Ground-state phase diagram of the Ising model on the fcc lattice of corners and face centres

The infinite fcc lattice of corners and face centres consists of the integer points (x, y, z) with no odd coordinate (type A) or two (type B), with metric R² = x² + y² + z². Each site has a spin σ = ±1, and H = Σ J σᵢσⱼ, counting each pair once, with couplings labelled by symmetry class.

class | R² | example | pairs per site
1 | 2 | (0,0,0) to (1,1,0), A–B | 3
1′ | 2 | (1,1,0) to (1,0,1), B–B | 3
2 | 4 | (−1,1,0) to (1,1,0), B–B, ends share 2 class-1 neighbours | 3/2
2′ | 4 | (0,0,0) to (2,0,0), A–A | 3/4

Bound the ground-state energy per site, E₀, for all real J₁, J₁′, J₂ and J₂′.

With spatial averages C = ⟨σᵢσⱼ⟩, the energy per site is E = 3J₁C₁ + 3J₁′C₁′ + (3/2)J₂C₂ + (3/4)J₂′C₂′. An inequality that holds in every state of a small cluster can be averaged over all the cluster's symmetry images. That makes it a linear constraint on these moments in any configuration, periodic or not. Below, a, b, c, … are the values on a cluster's sites, in order, and brackets give the classes of their pairs.

On the right triangle a (0,0,0), b (2,0,0), c (1,1,0) [ac, bc in class 1; ab in 2′], ⟨(a+b−c)²⟩ = 3 − 4C₁ + 2C₂′ ≥ 1, as the sum is odd, so L₁ = 1 − 2C₁ + C₂′ ≥ 0.
On the right triangle a (0,0,0), b (−1,1,0), c (1,1,0) [ab, ac in 1; bc in 2], (b+c−a)² ≥ 1 gives L₂ = 1 − 2C₁ + C₂ ≥ 0.
On (0,0,0), (1,1,0), (1,0,1) [ab, ac in 1; bc in 1′], (b+c−a)² ≥ 1 gives L₃ = 1 − 2C₁ + C₁′ ≥ 0.
On (1,−1,0), (1,1,0), (1,0,1) [ac, bc in 1′; ab in 2], (a+b−c)² ≥ 1 gives L₄ = 1 − 2C₁′ + C₂ ≥ 0.
On (1,1,0), (1,0,1), (0,1,1) [all pairs in class 1′], (a+b+c)² ≥ 1 gives L₅ = 1 + 3C₁′ ≥ 0.
On the sites of L₁, (a+b+c)² ≥ 1 gives L₆ = 1 + 2C₁ + C₂′ ≥ 0.
On the sites of L₂, (a+b+c)² ≥ 1 gives L₇ = 1 + 2C₁ + C₂ ≥ 0.
On the sites of L₃, (a+b+c)² ≥ 1 gives L₈ = 1 + 2C₁ + C₁′ ≥ 0.
On a (1,0,−1), b (1,−1,0), c (0,0,0), d (1,1,0), e (1,0,1) [ac, bc, cd, ce in 1; ab, ad, be, de in 1′; ae, bd in 2], ⟨(a+b−c+d+e)²⟩ = 5 − 8C₁ + 8C₁′ + 4C₂ ≥ 1, so L₉ = 1 − 2C₁ + 2C₁′ + C₂ ≥ 0.
On the sites of L₉, ⟨(a+b+c+d+e)²⟩ = 5 + 8C₁ + 8C₁′ + 4C₂ ≥ 1, so L₁₀ = 1 + 2C₁ + 2C₁′ + C₂ ≥ 0.
On a (0,0,0), b (2,0,0), c (1,1,0), d (1,0,1), e (0,1,1) [ac, ad, ae, bc, bd in 1; cd, ce, de in 1′; ab in 2′; be in a further class 3, with R² = 6], ⟨(c+d+e−a−b)²⟩ = 5 − 10C₁ + 6C₁′ + 2C₂′ − 2C₃ ≥ 1, so 2 − 5C₁ + 3C₁′ + C₂′ − C₃ ≥ 0. On a (0,0,0), b (1,1,0), c (2,1,1), d (1,2,1), e (0,0,2) [ab in 1; bc, bd, cd in 1′; ae in 2′; ac, ad, be, ce, de in 3], ⟨(a+b+c+d+e)²⟩ = 5 + 2C₁ + 6C₁′ + 2C₂′ + 10C₃ ≥ 1, so 2 + C₁ + 3C₁′ + C₂′ + 5C₃ ≥ 0. Adding these two with weights 5 and 1 cancels C₃ and leaves 12 − 24C₁ + 18C₁′ + 6C₂′ ≥ 0, or L₁₁ = 2 − 4C₁ + 3C₁′ + C₂′ ≥ 0.
On a (0,0,0), b (2,0,0), c (1,1,0), d (1,0,1), e (0,1,1) [ac, ad, ae, bc, bd in 1; cd, ce, de in 1′; ab in 2′; be in 3], ⟨(a+b+c+d+e)²⟩ = 5 + 10C₁ + 6C₁′ + 2C₂′ + 2C₃ ≥ 1, so 2 + 5C₁ + 3C₁′ + C₂′ + C₃ ≥ 0. On a (0,0,0), b (1,1,0), c (2,1,1), d (1,2,1), e (0,0,2) [ab in 1; bc, bd, cd in 1′; ae in 2′; ac, ad, be, ce, de in 3], ⟨(b+c+d−a−e)²⟩ = 5 − 2C₁ + 6C₁′ + 2C₂′ − 10C₃ ≥ 1, so 2 − C₁ + 3C₁′ + C₂′ − 5C₃ ≥ 0. Adding these two with weights 5 and 1 cancels C₃ and leaves 12 + 24C₁ + 18C₁′ + 6C₂′ ≥ 0, or L₁₂ = 2 + 4C₁ + 3C₁′ + C₂′ ≥ 0.
On a (1,−1,0), b (0,0,0), c (2,0,0), d (1,1,0), e (1,0,1) [ab, ac, bd, be, cd, ce in 1; ae, de in 1′; ad in 2; bc in 2′], ⟨(a−b−c+d+e)²⟩ = 5 − 12C₁ + 4C₁′ + 2C₂ + 2C₂′ ≥ 1, so L₁₃ = 2 − 6C₁ + 2C₁′ + C₂ + C₂′ ≥ 0.
On the sites of L₁₃, ⟨(a+b+c+d+e)²⟩ = 5 + 12C₁ + 4C₁′ + 2C₂ + 2C₂′ ≥ 1, so L₁₄ = 2 + 6C₁ + 2C₁′ + C₂ + C₂′ ≥ 0.

These, with the obvious 1 − C₂ ≥ 0 and 1 − C₂′ ≥ 0, enclose a polytope with 20 vertices. As E is linear, its least value at a vertex bounds E₀ from below.

vertex | k with Lₖ = 0 | C₁ | C₁′ | C₂ | C₂′ | E
I | 1, 2, 3, 4, 13 | 1 | 1 | 1 | 1 | (12J₁ + 12J₁′ + 6J₂ + 3J₂′)/4
II | 3, 5 | 1/3 | −1/3 | 1 | 1 | (4J₁ − 4J₁′ + 6J₂ + 3J₂′)/4
III | 5, 8 | −1/3 | −1/3 | 1 | 1 | (6J₂ + 3J₂′ − 4J₁ − 4J₁′)/4
IV | 4, 6, 7, 8, 14 | −1 | 1 | 1 | 1 | (12J₁′ + 6J₂ + 3J₂′ − 12J₁)/4
V | 3, 5, 11 | 1/3 | −1/3 | 1 | 1/3 | (4J₁ − 4J₁′ + 6J₂ + J₂′)/4
VI | 3, 5, 9 | 1/3 | −1/3 | 1/3 | 1 | (4J₁ − 4J₁′ + 2J₂ + 3J₂′)/4
VII | 3, 5, 9, 11, 13 | 1/3 | −1/3 | 1/3 | 1/3 | (4J₁ − 4J₁′ + 2J₂ + J₂′)/4
VIII | 1, 4, 6 | 0 | 1 | 1 | −1 | (12J₁′ + 6J₂ − 3J₂′)/4
IX | 2, 4, 7, 9, 10 | 0 | 0 | −1 | 1 | (3J₂′ − 6J₂)/4
X | 1, 2, 4, 6, 7, 9, 10, 13, 14 | 0 | 0 | −1 | −1 | (−6J₂ − 3J₂′)/4
XI | 1, 5, 6, 11, 12 | 0 | −1/3 | 1 | −1 | (6J₂ − 4J₁′ − 3J₂′)/4
XII | 5, 8, 12 | −1/3 | −1/3 | 1 | 1/3 | (6J₂ + J₂′ − 4J₁ − 4J₁′)/4
XIII | 5, 8, 10 | −1/3 | −1/3 | 1/3 | 1 | (2J₂ + 3J₂′ − 4J₁ − 4J₁′)/4
XIV | 5, 8, 10, 12, 14 | −1/3 | −1/3 | 1/3 | 1/3 | (2J₂ + J₂′ − 4J₁ − 4J₁′)/4
XV | 5, 9, 10 | 0 | −1/3 | −1/3 | 1 | (3J₂′ − 4J₁′ − 2J₂)/4
XVI | 1, 5, 6, 9, 10, 11, 12, 13, 14 | 0 | −1/3 | −1/3 | −1 | (−4J₁′ − 2J₂ − 3J₂′)/4
XVII | 1, 3, 11, 13 | 1/2 | 0 | 1 | 0 | (3J₁ + 3J₂)/2
XVIII | 2, 3, 9, 13 | 1/2 | 0 | 0 | 1 | (6J₁ + 3J₂′)/4
XIX | 6, 8, 12, 14 | −1/2 | 0 | 1 | 0 | (3J₂ − 3J₁)/2
XX | 7, 8, 10, 14 | −1/2 | 0 | 0 | 1 | (3J₂′ − 6J₁)/4

Periodic structures realize these:
I: σ = +1 everywhere.
II: σ = +1 only at (1,0,1), with periods (2,0,0), (0,2,0), (0,0,2) (4-site cell).
III: σ = −1 only where y ≡ 1 mod 2 (4-site cell).
IV: σ = +1 on type A and σ = −1 on type B.
V: σ = −1 only at (0,0,0), (1,1,0), (1,0,1), (1,0,3), with periods (2,0,0), (0,2,0), (0,0,4) (8-site cell).
VI: σ = +1 only where 2x + z ≡ 1 mod 4 (8-site cell).
VII: σ = −1 only at (0,0,0), (1,1,0), (1,0,1), (0,1,3), with periods (2,0,0), (0,2,0), (0,0,4) (8-site cell).
VIII: σ = −1 only at (0,0,0), with periods (2,2,0), (2,0,2), (0,2,2) (8-site cell).
IX: σ = −1 only at (1,0,1), (0,1,1), (1,1,2), with periods (2,2,0), (2,0,2), (0,2,2) (8-site cell).
X: σ = −1 only where x − y − z ≡ 0 mod 4 (8-site cell).
XI: σ = +1 only at (0,0,0), (1,1,0), (1,1,2), with periods (2,2,0), (2,0,2), (0,2,2) (8-site cell).
XII: σ = −1 only at (0,0,0), (1,0,1), (1,1,2), (1,0,3), with periods (2,0,0), (0,2,0), (0,0,4) (8-site cell).
XIII: σ = −1 only at (1,1,0), (0,1,1), (1,1,2), (1,0,3), with periods (2,0,0), (0,2,0), (0,0,4) (8-site cell).
XIV: σ = −1 only where 2x + z ≡ 0, 3 mod 4 (8-site cell).
XV: σ = +1 only at (1,0,−1), (1,1,0), (0,1,1), (0,3,1), (1,3,2), (1,0,3), with periods (2,2,0), (2,−2,0), (2,0,4) (16-site cell).
XVI: σ = −1 only at (0,0,0), (1,3,0), (0,1,1), (0,2,2), (1,3,2), (1,0,3), (0,1,3), (1,2,3), with periods (2,0,2), (2,0,−2), (0,4,0) (16-site cell).
XVII: σ = −1 only at (0,0,0), (2,0,0), (1,1,0), (3,1,0), (0,2,0), (1,3,0), (3,3,0), (1,0,1), (3,0,1), (0,1,1), (0,3,1), (0,0,2), (1,0,3), (3,0,3), (0,1,3), (0,3,3), with periods (4,0,0), (0,4,0), (0,0,4) (32-site cell).
XVIII: σ = +1 only at (3,3,0), (0,1,1), (2,1,1), (3,3,2), (1,0,3), (1,2,3), with periods (4,0,0), (0,4,0), (0,0,4) (32-site cell).
XIX: σ = −1 only at (0,0,0), (2,0,0), (2,2,0), (0,1,1), (1,2,1), (3,2,1), (0,3,1), (2,0,2), (1,1,2), (3,1,2), (1,3,2), (3,3,2), (0,1,3), (1,2,3), (3,2,3), (0,3,3), with periods (4,0,0), (0,4,0), (0,0,4) (32-site cell).
XX: σ = +1 only at (0,0,0), (2,0,0), (0,2,0), (2,2,0), (3,3,0), (0,1,1), (2,1,1), (0,0,2), (2,0,2), (0,2,2), (2,2,2), (3,3,2), (1,0,3), (1,2,3), with periods (4,0,0), (0,4,0), (0,0,4) (32-site cell).

As all 20 are realized, the bound is always exact. A realized vertex is a ground state wherever no adjacent vertex (in brackets) is lower, for example:
XVIII: J₁ + 2J₁′ + J₂ ≥ 0 (I), J₂ ≥ J₁ + 2J₁′ (VI), J₂ ≥ J₁ + 2J₁′ + J₂′ (VII), J₁ + J₂ ≤ 0 (IX), J₁ + J₂ + J₂′ ≤ 0 (X).
XIX: 4J₁′ + J₂′ ≥ 2J₁ (IV), 6J₁ ≥ 4J₁′ + 3J₂′ (XI), 2J₁ + J₂′ ≥ 4J₁′ (XII), 2J₁ + J₂′ ≥ 4J₁′ + 4J₂ (XIV), 6J₁ ≥ 4J₁′ + 8J₂ + 3J₂′ (XVI).
XX: 2J₁′ + J₂ ≥ J₁ (IV), J₁ ≥ J₂ (IX), J₁ ≥ J₂ + J₂′ (X), J₁ + J₂ ≥ 2J₁′ (XIII), J₁ + J₂ ≥ 2J₁′ + J₂′ (XIV).

The last table starts from the box in which each moment has its own range, and admits the Lₖ by cluster size. It counts the region's vertices and those that a structure realizes. The searches whose results were kept took 0.8 s.

inequalities | vertices | realized | relative volume
none | 16 | 2 | 7.75
up to 3 sites | 16 | 8 | 1.11
up to 5 sites | 20 | 20 | 1.00